TM gap above band 9 of a hexagonal photonic crystal of round rods, with plane group p6

Light in the plane of an infinite crystal obeys −∇²E = (2πν)² εE, for the field perpendicular to the plane, where ν is 1 over the vacuum wavelength. The cell is spanned by two unit vectors 120° apart. With centres in fractional coordinates, ε = 16 in discs of radius 0.05 centred at (0.05, 0.35), (0.3, 0.95), (0.35, 0.3), (0.65, 0.7), (0.7, 0.05) and (0.95, 0.65); and ε = 1 elsewhere. Bound max ν₉(k) and min ν₁₀(k) over the Brillouin zone.

Bounds, including that on |k|, are rounded outwards (lower ones down, upper ones up). So are the percentages that bound gap/midgap, which come from the printed bounds on ν.

Wave vectors are listed in the reciprocal basis, so exp(2πi G·r) is periodic for integers G = (h, j), and |G|² = (4/3)[h² + hj + j²]. The discs fill f = 6×π×0.05²/(√3/2) ≈ 0.05441 of the cell. So ε has mean 1.816 and Fourier coefficients 15 × f F S, where F = 2J₁(x)/x at x = 2π|G| × radius, and S is the mean of exp(−2πi G·r) over the centres. These are the first few, with each entry calculated from unrounded values:

G | G² | x | F | S | coefficient
(1, 0) | 4/3 | 0.36 | 0.984 | 0.018 | 0.015
(1, 1) | 4 | 0.63 | 0.951 | −0.466 | −0.362
(2, 0) | 16/3 | 0.73 | 0.936 | −0.103 | −0.079
(1, 2) | 28/3 | 0.96 | 0.889 | 0.420 | 0.305
(2, 1) | 28/3 | 0.96 | 0.889 | −0.301 | −0.218
(3, 0) | 12 | 1.09 | 0.859 | 0.783 | 0.549
(2, 2) | 16 | 1.26 | 0.815 | −0.333 | −0.222

Write [g] for a function's matrix in the kept plane waves. Ritz's method, with [ε], gives upper bounds. By Cauchy–Schwarz, multiplication by a positive g is at least the operator that is [1/g]⁻¹ on those waves and 0 on the rest. Apply that to g = c − ε, with a constant c > 16. The omitted waves then decouple and see ε = c. So replacing [ε] by c − [1/g]⁻¹ gives lower bounds, so long as each omitted wave has |k + G|² ≥ cν².

Symmetry and time reversal leave 1/6 of the zone, a triangle with corners Γ = (0, 0), K′ = (2/3, −1/3) and K = (1/3, 1/3). There |k| ≤ 0.667, so c = (least omitted |G| − 0.667)²/1.67², rounded down, serves up to ν = 1.67. Where a coarse search puts the edges:

waves | next G² | c | ν₉ at Γ | ν₁₀ at M = (1/2, 0) | time
13 | 16/3 | 0.967 | ≤ 1.614, no lower bound | ≤ 1.716, no lower bound | 3 ms
43 | 52/3 | 4.38 | ≤ 1.423, no lower bound | ≤ 1.585, no lower bound | 6 ms
121 | 48 | 14 | ≤ 1.336, no lower bound | ≤ 1.546, no lower bound | 17 ms
349 | 388/3 | 41 | [1.3047, 1.3126] | [1.473, 1.506] | 0.3 s

With 349 waves, the symmetry points and corners have:

k | vacuum ν² | ν₉ | ν₁₀
Γ | 0, 4/3 (×6), 4 (×6) | [1.304, 1.313] | [1.504, 1.533]
M = (1/2, 0) | 1/3 (×2), 1 (×2), 7/3 (×4), 3 (×2) | [1.242, 1.252] | [1.473, 1.506]
K′ | 4/9 (×3), 16/9 (×3), 28/9 (×6) | [1.217, 1.227] | [1.482, 1.514]

The quadratic form is convex in k. So on a triangle, the top Ritz value in the centre's nine lowest states is greatest at a corner, and bounds ν₉ from above. Five triangles give ν₉ ≤ 1.323:

corners | its ν there
Γ, (1/6, −1/12), (1/6, 1/6) | 1.323, 1.313, 1.307
(1/6, −1/12), (1/3, −1/6), (1/6, 1/6) | 1.313, 1.299, 1.308
(1/6, 1/6), (1/3, −1/6), (1/3, 1/12) | 1.299, 1.308, 1.277
(1/6, 1/6), (1/3, 1/12), K | 1.299, 1.278, 1.249
(1/3, −1/6), K′, K | 1.312, 1.277, 1.315

For ν₁₀, take the lower-bound form, replace it by its tangent in k at the centre, and add a large penalty, of rank nine, on its own nine lowest states there. The least eigenvalue is then at most ν₁₀², and concave in k, so it's least at a corner. Five triangles give ν₁₀ ≥ 1.442:

corners | its ν there
Γ, (1/3, −1/6), (1/6, 1/6) | 1.487, 1.474, 1.469
(1/6, 1/6), (1/3, −1/6), (1/3, 1/12) | 1.479, 1.473, 1.471
(1/6, 1/6), (1/3, 1/12), K | 1.477, 1.473, 1.464
(1/3, −1/6), (1/2, 0), K | 1.444, 1.468, 1.442
(1/3, −1/6), K′, (1/2, 0) | 1.466, 1.467, 1.452

Now bisect the worst cell repeatedly, each half keeping its parent's bound if that is better.

triangles | max ν₉ ≤ | min ν₁₀ ≥ | gap/midgap ≥ | time
1 + 1 | 1.381 | 1.408 | 1.9% | 0.1 s
5 + 5 | 1.323 | 1.442 | 8.6% | 0.6 s
20 + 20 | 1.313 | 1.469 | 11.2% | 2.4 s
20 + 80 | 1.313 | 1.473 | 11.4% | 7.7 s

So 1.313 < ν < 1.473 has no TM mode. Conversely ν₉ ≥ 1.3047 at Γ and ν₁₀ ≤ 1.506 at M = (1/2, 0), which encloses both edges and limits the ratio to 14.4%. Before rounding, the cutoff's uncertainty in those two levels makes up nearly all of the enclosures' combined width. Those two Ritz states hold 43% and 32% of their electric energy where ε = 16.

TE modes fill this gap: band 7 runs from below 1.118 at Γ to above 1.531 at K′.